Conserved strings in an Ising model with transverse fields on some sites on a graph of six sites and ten bonds

Each site has a spin ½ with Pauli matrices X, Y, Z, and a string is a product of these. Find the lowest eigenvalue E₀, and the next, of
  (a) H = 2Z₁Z₂ + 2Z₁Z₃ + 2Z₁Z₄ + 2Z₂Z₃ + 2Z₂Z₄ + 2Z₃Z₅ + 2Z₃Z₆ + 2Z₄Z₅ + 2Z₄Z₆ + 2Z₅Z₆ − X₃
  (b) H = −3Z₁Z₂ − Z₁Z₃ − Z₁Z₄ − 3Z₂Z₃ − 3Z₂Z₄ − Z₃Z₅ − 3Z₃Z₆ − Z₄Z₅ − 3Z₄Z₆ − Z₅Z₆ − 3X₃ − 3X₄
  (c) H = −Z₁Z₂ + 3Z₁Z₃ + 3Z₁Z₄ + 3Z₂Z₃ + 3Z₂Z₄ − 2Z₃Z₅ + 3Z₃Z₆ − 2Z₄Z₅ − Z₄Z₆ − Z₅Z₆ − X₂

Lower bounds are rounded down. Percentages come from the rounded numbers as printed.

(a) A sum Σ aP of mutually anticommuting strings squares to Σ a², so it is at least −√(Σ a²). Splitting the terms into such groups,
  −X₃ + 2Z₁Z₃ ≥ −√(1 + 4) = −√5
  2Z₁Z₂ + 2Z₂Z₃ + 2Z₁Z₄ + 2Z₂Z₄ + 2Z₃Z₅ + 2Z₄Z₅ + 2Z₃Z₆ + 2Z₄Z₆ + 2Z₅Z₆ ≥ −18 (term by term)
and E₀ ≥ −18 − √5 ≥ −20.2361.

The independent strings q₁ = Z₁Z₂, q₂ = Z₁Z₄, q₃ = Z₁Z₅ and q₄ = Z₁Z₆ commute with each other and with every term, so each can be set to ±1. Since Z₂Z₃ = q₁·Z₁Z₃, Z₃Z₅ = q₃·Z₁Z₃, Z₃Z₆ = q₄·Z₁Z₃, Z₁Z₂ = q₁, Z₁Z₄ = q₂, Z₂Z₄ = q₁q₂, Z₄Z₅ = q₂q₃, Z₄Z₆ = q₂q₄, Z₅Z₆ = q₃q₄,
  H = 2q₁ + 2q₂ + 2q₁q₂ + 2q₂q₃ + 2q₂q₄ + 2q₃q₄ + (2 + 2q₁ + 2q₃ + 2q₄)Z₁Z₃ − X₃.
Here Z₁Z₃ and X₃ anticommute. In a sector their sum is traceless, and gives a square root with either sign.

Each row is a sector. Its lowest level is the constant, if any, minus the length of each vector of coefficients.
q₁ q₂ q₃ q₄ | constant | coefficients of Z₁Z₃, X₃ | lowest level
+ + + + | 12 | (8, −1) | 12 − √65 ≈ 3.938
+ + + − | 4 | (4, −1) | 4 − √17 ≈ −0.123
+ + − + | 4 | (4, −1) | 4 − √17 ≈ −0.123
+ + − − | 4 | (0, −1) | 3
+ − + + | −4 | (8, −1) | −4 − √65 ≈ −12.062
+ − + − | −4 | (4, −1) | −4 − √17 ≈ −8.123
+ − − + | −4 | (4, −1) | −4 − √17 ≈ −8.123
+ − − − | 4 | (0, −1) | 3
− + + + | 4 | (4, −1) | 4 − √17 ≈ −0.123
− + + − | −4 | (0, −1) | −5
− + − + | −4 | (0, −1) | −5
− + − − | −4 | (−4, −1) | −4 − √17 ≈ −8.123
− − + + | −4 | (4, −1) | −4 − √17 ≈ −8.123
− − + − | −4 | (0, −1) | −5
− − − + | −4 | (0, −1) | −5
− − − − | 4 | (−4, −1) | 4 − √17 ≈ −0.123

Each choice of the q's and of the roots' signs holds two states. So E₀ = −4 − √65 ≈ −12.0623, with two states. The next level is −4 − √17, and the gap is −√17 + √65 ≈ 3.9392. The first bound was 68% too low.

(b) Grouping the terms,
  −3X₃ − 3Z₂Z₃ ≥ −√(9 + 9) = −3√2
  −3X₄ − 3Z₂Z₄ ≥ −√(9 + 9) = −3√2
  −3Z₁Z₂ − Z₁Z₃ − Z₁Z₄ − Z₃Z₅ − Z₄Z₅ − 3Z₃Z₆ − 3Z₄Z₆ − Z₅Z₆ ≥ −14 (term by term)
and E₀ ≥ −14 − 6√2 ≥ −22.4853.

The independent strings q₁ = Z₁Z₂, q₂ = Z₁Z₅ and q₃ = Z₁Z₆ commute with each other and with every term, so each can be set to ±1. Since Z₂Z₃ = q₁·Z₁Z₃, Z₃Z₅ = q₂·Z₁Z₃, Z₃Z₆ = q₃·Z₁Z₃, Z₂Z₄ = q₁·Z₁Z₄, Z₄Z₅ = q₂·Z₁Z₄, Z₄Z₆ = q₃·Z₁Z₄, Z₁Z₂ = q₁, Z₅Z₆ = q₂q₃,
  H = −3q₁ − q₂q₃ + (−1 − 3q₁ − q₂ − 3q₃)Z₁Z₃ − 3X₃ + (−1 − 3q₁ − q₂ − 3q₃)Z₁Z₄ − 3X₄.
Here Z₁Z₃ and X₃ anticommute, and Z₁Z₄ and X₄ anticommute, while the two groups commute. In a sector both groups and their product are traceless, so each gives a square root with either sign.

q₁ q₂ q₃ | constant | coefficients of Z₁Z₃, X₃ | coefficients of Z₁Z₄, X₄ | lowest level
+ + + | −4 | (−8, −3) | (−8, −3) | −4 − 2√73 ≈ −21.088
+ + − | −2 | (−2, −3) | (−2, −3) | −2 − 2√13 ≈ −9.211
+ − + | −2 | (−6, −3) | (−6, −3) | −2 − 6√5 ≈ −15.416
+ − − | −4 | (0, −3) | (0, −3) | −10
− + + | 2 | (−2, −3) | (−2, −3) | 2 − 2√13 ≈ −5.211
− + − | 4 | (4, −3) | (4, −3) | −6
− − + | 4 | (0, −3) | (0, −3) | −2
− − − | 2 | (6, −3) | (6, −3) | 2 − 6√5 ≈ −11.416

Each choice of the q's and of the roots' signs holds two states. So E₀ = −4 − 2√73 ≈ −21.0880, with two states. The next level is −2 − 6√5, and the gap is 2 − 6√5 + 2√73 ≈ 5.6716. The first bound was 6.6% too low.

(c) Grouping the terms,
  −X₂ + 3Z₂Z₃ ≥ −√(1 + 9) = −√10
  −Z₁Z₂ + 3Z₁Z₃ + 3Z₁Z₄ + 3Z₂Z₄ − 2Z₃Z₅ − 2Z₄Z₅ + 3Z₃Z₆ − Z₄Z₆ − Z₅Z₆ ≥ −19 (term by term)
and E₀ ≥ −19 − √10 ≥ −22.1623.

The independent strings q₁ = Z₁Z₃, q₂ = Z₁Z₄, q₃ = Z₃Z₅ and q₄ = Z₃Z₆ commute with each other and with every term, so each can be set to ±1. Since Z₂Z₃ = q₁·Z₁Z₂, Z₂Z₄ = q₂·Z₁Z₂, Z₁Z₃ = q₁, Z₁Z₄ = q₂, Z₃Z₅ = q₃, Z₃Z₆ = q₄, Z₄Z₅ = q₁q₂q₃, Z₄Z₆ = q₁q₂q₄, Z₅Z₆ = q₃q₄,
  H = 3q₁ + 3q₂ − 2q₃ + 3q₄ − 2q₁q₂q₃ − q₁q₂q₄ − q₃q₄ + (−1 + 3q₁ + 3q₂)Z₁Z₂ − X₂.
Here Z₁Z₂ and X₂ anticommute. In a sector their sum is traceless, and gives a square root with either sign.

q₁ q₂ q₃ q₄ | constant | coefficients of Z₁Z₂, X₂ | lowest level
+ + + + | 3 | (5, −1) | 3 − √26 ≈ −2.099
+ + + − | 1 | (5, −1) | 1 − √26 ≈ −4.099
+ + − + | 13 | (5, −1) | 13 − √26 ≈ 7.901
+ + − − | 7 | (5, −1) | 7 − √26 ≈ 1.901
+ − + + | 3 | (−1, −1) | 3 − √2 ≈ 1.586
+ − + − | −3 | (−1, −1) | −3 − √2 ≈ −4.414
+ − − + | 5 | (−1, −1) | 5 − √2 ≈ 3.586
+ − − − | −5 | (−1, −1) | −5 − √2 ≈ −6.414
− + + + | 3 | (−1, −1) | 3 − √2 ≈ 1.586
− + + − | −3 | (−1, −1) | −3 − √2 ≈ −4.414
− + − + | 5 | (−1, −1) | 5 − √2 ≈ 3.586
− + − − | −5 | (−1, −1) | −5 − √2 ≈ −6.414
− − + + | −9 | (−7, −1) | −9 − 5√2 ≈ −16.071
− − + − | −11 | (−7, −1) | −11 − 5√2 ≈ −18.071
− − − + | 1 | (−7, −1) | 1 − 5√2 ≈ −6.071
− − − − | −5 | (−7, −1) | −5 − 5√2 ≈ −12.071

Each choice of the q's and of the roots' signs holds two states. So E₀ = −11 − 5√2 ≈ −18.0711, with two states. The next level is −9 − 5√2, and the gap is 2. The first bound was 23% too low.